Sharing out the kinetic energy in He₄H₂⁹⁺ as a piece of the diamond lattice

Nuclei 1–6, of charges 2, 2, 1, 1, 2, 2, are fixed at (0,0,1), (1,1,2), (1,3,0), (2,2,1), (3,3,2) and (4,4,1), in units of 0.6/√3. An electron in ℝ³, at distances r₁, …, r₆ from them, has H = −½Δ − 2/r₁ − 2/r₂ − 1/r₃ − 1/r₄ − 2/r₅ − 2/r₆ in atomic units. How well do fragments of fewer than 6 nuclei bound its ground energy E from below?

Bounds are rounded outwards (lower ones down, upper ones up). Gaps, and the percentages of them closed, come from the printed bounds.

The point group Cs makes the sites within {1,6} and {2,5} equivalent. The distances are
site | to 1 | to 2 | to 3 | to 4 | to 5 | to 6
1 | 0 | 0.6 | 1.15 | 0.980 | 1.51 | 1.96
2 | 0.6 | 0 | 0.980 | 0.6 | 0.980 | 1.51
3 | 1.15 | 0.980 | 0 | 0.6 | 0.980 | 1.15
4 | 0.980 | 0.6 | 0.6 | 0 | 0.6 | 0.980

If H is an average of Hamiltonians with charges on fewer sites, E is at least the average of their ground energies, since H's ground state is a trial state for each of these fragments. If each fragment's weight is shared among its images under Cs, it's enough to match the total charges 4 on {1,6}, 4 on {2,5}, 1 on {3} and 1 on {4}. Single atoms do best with charge 10 each and the weights 2/5, 2/5, 1/10 and 1/10, which gives E ≥ −50. For more sites, a search with linear programs picks weights, and charges in steps of 0.5. Beyond pairs it skips some sets of sites, favouring the most spread out. Pairs are certified in spheroidal coordinates, larger fragments by Birman–Schwinger.

With nearest-neighbour pairs:
−½Δ − 5/r₁ − 5/r₂ (sites 0.6 apart) ≥ −22.78, weight 4/5
−½Δ − 5/r₃ − 5/r₄ (sites 0.6 apart) ≥ −22.78, weight 1/5
The charges add up: (4/5)(5) = 4 on {1,6}; (4/5)(5) = 4 on {2,5}; (1/5)(5) = 1 on {3}; (1/5)(5) = 1 on {4}. So E ≥ −(4/5)(22.78) − (1/5)(22.78) ≥ −22.78.

With all pairs:
−½Δ − 5/r₁ − 5/r₄ (sites 0.980 apart) ≥ −18.26, weight 1/5
−½Δ − 5/r₁ − 5/r₅ (sites 1.51 apart) ≥ −15.91, weight 3/5
−½Δ − 5/r₂ − 5/r₃ (sites 0.980 apart) ≥ −18.26, weight 1/5
The charges add up: (1/5)(5) + (3/5)(5) = 4 on {1,6}; (3/5)(5) + (1/5)(5) = 4 on {2,5}; (1/5)(5) = 1 on {3}; (1/5)(5) = 1 on {4}. So E ≥ −(1/5)(18.26) − (3/5)(15.91) − (1/5)(18.26) ≥ −16.85.

With triples:
−½Δ − 3/r₁ − 3/r₂ − 4/r₅ (sites 0.6, 1.51, 0.980 apart) ≥ −14.16, weight 1/3
−½Δ − 3.5/r₁ − 3/r₃ − 3.5/r₅ (sites 1.15, 1.51, 0.980 apart) ≥ −12.35, weight 4/21
−½Δ − 3.5/r₁ − 3/r₄ − 3.5/r₆ (sites 0.980, 1.96, 0.980 apart) ≥ −12.22, weight 1/3
−½Δ − 3.5/r₂ − 3/r₃ − 3.5/r₅ (sites 0.980, 0.980, 0.980 apart) ≥ −14.04, weight 1/7
The charges add up: (1/3)(3) + (4/21)(3.5) + (1/3)(7) = 4 on {1,6}; (1/3)(7) + (4/21)(3.5) + (1/7)(7) = 4 on {2,5}; (4/21)(3) + (1/7)(3) = 1 on {3}; (1/3)(3) = 1 on {4}. So E ≥ −(1/3)(14.16) − (4/21)(12.35) − (1/3)(12.22) − (1/7)(14.04) ≥ −13.16.

With quadruples:
−½Δ − 2/r₁ − 2.5/r₂ − 2.5/r₃ − 3/r₅ (sites 0.6, 1.15, 1.51, 0.980, 0.980, 0.980 apart) ≥ −12.61, weight 2/19
−½Δ − 2.5/r₁ − 2/r₂ − 2.5/r₃ − 3/r₅ ≥ −12.29, weight 28/95
−½Δ − 2.5/r₁ − 1.5/r₂ − 2/r₄ − 2.5/r₅ (sites 0.6, 0.980, 1.51, 0.6, 0.980, 0.6 apart) ≥ −11.25, weight 2/19
−½Δ − 2.5/r₁ − 2/r₂ − 2.5/r₄ − 3.5/r₆ (sites 0.6, 0.980, 1.96, 0.6, 1.51, 0.980 apart) ≥ −13.08, weight 6/19
−½Δ − 2.5/r₁ − 2.5/r₂ − 2.5/r₅ − 2.5/r₆ (sites 0.6, 1.51, 1.96, 0.980, 1.51, 0.6 apart) ≥ −11.96, weight 17/95
The charges add up: (2/19)(2) + (28/95)(2.5) + (2/19)(2.5) + (6/19)(6) + (17/95)(5) = 4 on {1,6}; (2/19)(5.5) + (28/95)(5) + (2/19)(4) + (6/19)(2) + (17/95)(5) = 4 on {2,5}; (2/19)(2.5) + (28/95)(2.5) = 1 on {3}; (2/19)(2) + (6/19)(2.5) = 1 on {4}. So E ≥ −(2/19)(12.61) − (28/95)(12.29) − (2/19)(11.25) − (6/19)(13.08) − (17/95)(11.96) ≥ −12.41.

All 6 nuclei together, with 10 Sturmian shells each, give −11.830 ≤ E ≤ −11.802 in 2.2 s. Gaps are measured from −11.802.
fragments | site sets tried | lower | gap/(−E) | previous gap closed | added time
atoms | 4 | −50 | 324% | – | –
nearest-neighbour pairs | 3 | −22.78 | 93% | 71% | 0.2 s
all pairs | 9 | −16.85 | 43% | 54% | 0.4 s
triples | 9 | −13.16 | 12% | 73% | 13 s
quadruples | 7 | −12.41 | 5.2% | 55% | 31 s

By weight, the chosen pairs are 1.30 apart, against 1.01 over all 15 pairs. Searching again without one pair and its equivalents takes −16.85 to −17.31 for {1,5}, −17.29 for {1,4} and −17.12 for {2,3}. The pair bound lets each fragment choose its own state, with these uncertified moments:
state | ⟨−½Δ⟩ | ⟨1/r⟩ at 1,6 | ⟨1/r⟩ at 2,5 | ⟨1/r⟩ at 3 | ⟨1/r⟩ at 4
{1,4}, charges 5, 5 | 11.0 | 2.93 | – | – | 2.93
{1,5}, charges 5, 5 | 12.1 | 2.80 | 2.80 | – | –
{2,3}, charges 5, 5 | 11.0 | – | 2.93 | 2.93 | –
all 6 | 3.3 | 1.16 | 1.81 | 1.28 | 2.02
On average they pay 11.7 of kinetic energy for 28.6 of attraction, where the real state pays 3.3 for 15.1.

The nuclei repel by at least 44.73, so the −22.78 from nearest-neighbour pairs, unlike the atoms' bound, puts this geometry above −2, the energy of He⁺ and 5 distant bare nuclei.